Bound states of a network with five attractive vertices and four leads

The wires are AB, AK, BC, CD, CE, EH, HK, IJ of length 1; CF, DG, GI, IL, LM of length 2. Half-infinite leads start at C (two of them), D and L. A continuous ψ has the energy ∫ψ′² + Σαψ(vertex)², with α = −1 at C and H; α = −1/2 at A, E and K; α = 0 at F, I and J; α = 2 at B and G; α = 3 at D, L and M. Count the levels λ = −κ² below the continuum, and bound them.

Bounds on λ and κ are rounded outwards (lower ones down, upper ones up), and for the supersolution κ coth κℓ is rounded down and κ/sinh κℓ up. Percentages and factors come from the printed bounds, and are rounded up.

For given vertex values, named after the vertices, the least energy is approached with ψ linear on the wires and nearly constant on the leads:

3A²/2 + 4B² + 5C²/2 + 9D²/2 + 3E²/2 + F²/2 + 3G² + H² + 2I² + J² + 3K²/2 + 4L² + 7M²/2 − 2AB − 2AK − 2BC − 2CD − 2CE − CF − DG − 2EH − GI − 2HK − 2IJ − IL − LM
= (1/2)(F − C)² + (J − I)² + (7/2)(M − L/7)² + (55/14)(L − 7I/55)² + (103/110)(I − 55G/103)² + (563/206)(G − 103D/563)² + (2482/563)(D − 563C/2482)² + (3/2)(A − 2B/3 − 2K/3)² + (10/3)(B − 3C/10 − K/5)² + (9141/6205)(C − 6205E/9141 − 1241K/9141)² + (15013/18282)(E − 18282H/15013 − 2482K/15013)² − (3269/15013)(H + 17495K/3269)² + (45027/6538)K².

With one negative square, there is exactly one negative level.

Cutting every wire at its midpoint lowers all levels, and forcing ψ = 0 at a vertex's neighbours raises the lowest. Either way, each attractive vertex is left at the centre of a star, whose κ solves one equation.

vertex | cut star | pinned star
A, E, K | κ[2 tanh(κ/2)] = 1/2, κ ≤ 0.723 | unbound: Σ1/ℓ = 2 ≥ 1/2
C | κ[2 + 3 tanh(κ/2) + tanh(κ)] = 1, κ ≤ 0.351 | unbound: Σ1/ℓ = 7/2 ≥ 1
H | κ[2 tanh(κ/2)] = 1, κ ≤ 1.044 | unbound: Σ1/ℓ = 2 ≥ 1

So λ₁ ≥ −1.09. No pinned star binds, though the network does.

For given vertex values, the least energy plus κ²∫ψ² is a quadratic form. Its matrix Q has the diagonal α + κ×(leads) + Σκ coth κℓ and the off-diagonals −κ/sinh κℓ. At κ = 0.67, (κ coth κℓ, κ/sinh κℓ) is (1.145, 0.929) for ℓ = 1; (0.768, 0.377) for ℓ = 2. Rounded down and applied to (48, 15, 17, 3, 61, 9, 1, 100, 1, 1, 77, 1, 1), Q gives

A: 1.790×48 − 0.929×(15 + 77) = 0.452
B: 4.290×15 − 0.929×(48 + 17) = 3.965
C: 4.543×17 − 0.929×(15 + 3 + 61) − 0.377×9 = 0.447
D: 5.583×3 − 0.929×17 − 0.377×1 = 0.579
E: 1.790×61 − 0.929×(17 + 100) = 0.497
F: 0.768×9 − 0.377×17 = 0.503
G: 3.536×1 − 0.377×(3 + 1) = 2.028
H: 1.290×100 − 0.929×(61 + 77) = 0.798
I: 2.681×1 − 0.377×(1 + 1) − 0.929×1 = 0.998
J: 1.145×1 − 0.929×1 = 0.216
K: 1.790×77 − 0.929×(48 + 100) = 0.338
L: 5.206×1 − 0.377×(1 + 1) = 4.452
M: 3.768×1 − 0.377×1 = 3.391

Such a positive vector with no negative row (a supersolution) makes Q positive semidefinite, so λ₁ ≥ −0.4489. In general Q has one negative pivot for each level below −κ². Take the pivots from A to M.

At κ = 0.662 they are 1.78, 3.80, 4.28, 5.36, 1.57, 0.723, 3.50, 0.730, 2.63, 0.812, 0.0040, 5.11, 3.73, and at 0.661 the negative one is K's −0.00058, so −0.4383 ≤ λ₁ ≤ −0.4369.

Against that upper bound, κ² of the deepest cut star overstates the binding energy by at most a factor of 2.5, and the supersolution, with κ set just above the numerical ground state's, overstates it by at most 2.8%.

With R the inverse of the zero-energy form's matrix, changing one α by −1/Rᵥᵥ makes that form singular, and a level passes through zero.

vertex | α | Rᵥᵥ | the count becomes
A | −1/2 | 0.7243 | 2 for α < about −1.88
B | 2 | 0.2901 | 2 for α < about −1.45
C | −1 | 0.6339 | 2 for α < about −2.58
D | 3 | 0.25945 | 2 for α < about −0.854
E | −1/2 | 0.2657 | 2 for α < about −4.26
F | 0 | 2.634 | 2 for α < about −0.380
G | 2 | 0.3746 | 2 for α < about −0.670
H | −1 | −0.4337 | 0 for α ≥ about 1.31
I | 0 | 1.175 | 2 for α < about −0.851
J | 0 | 2.175 | 2 for α < about −0.460
K | −1/2 | 0.1452 | 2 for α < about −7.39
L | 3 | 0.2736 | 2 for α < about −0.655
M | 3 | 0.2913 | 2 for α < about −0.433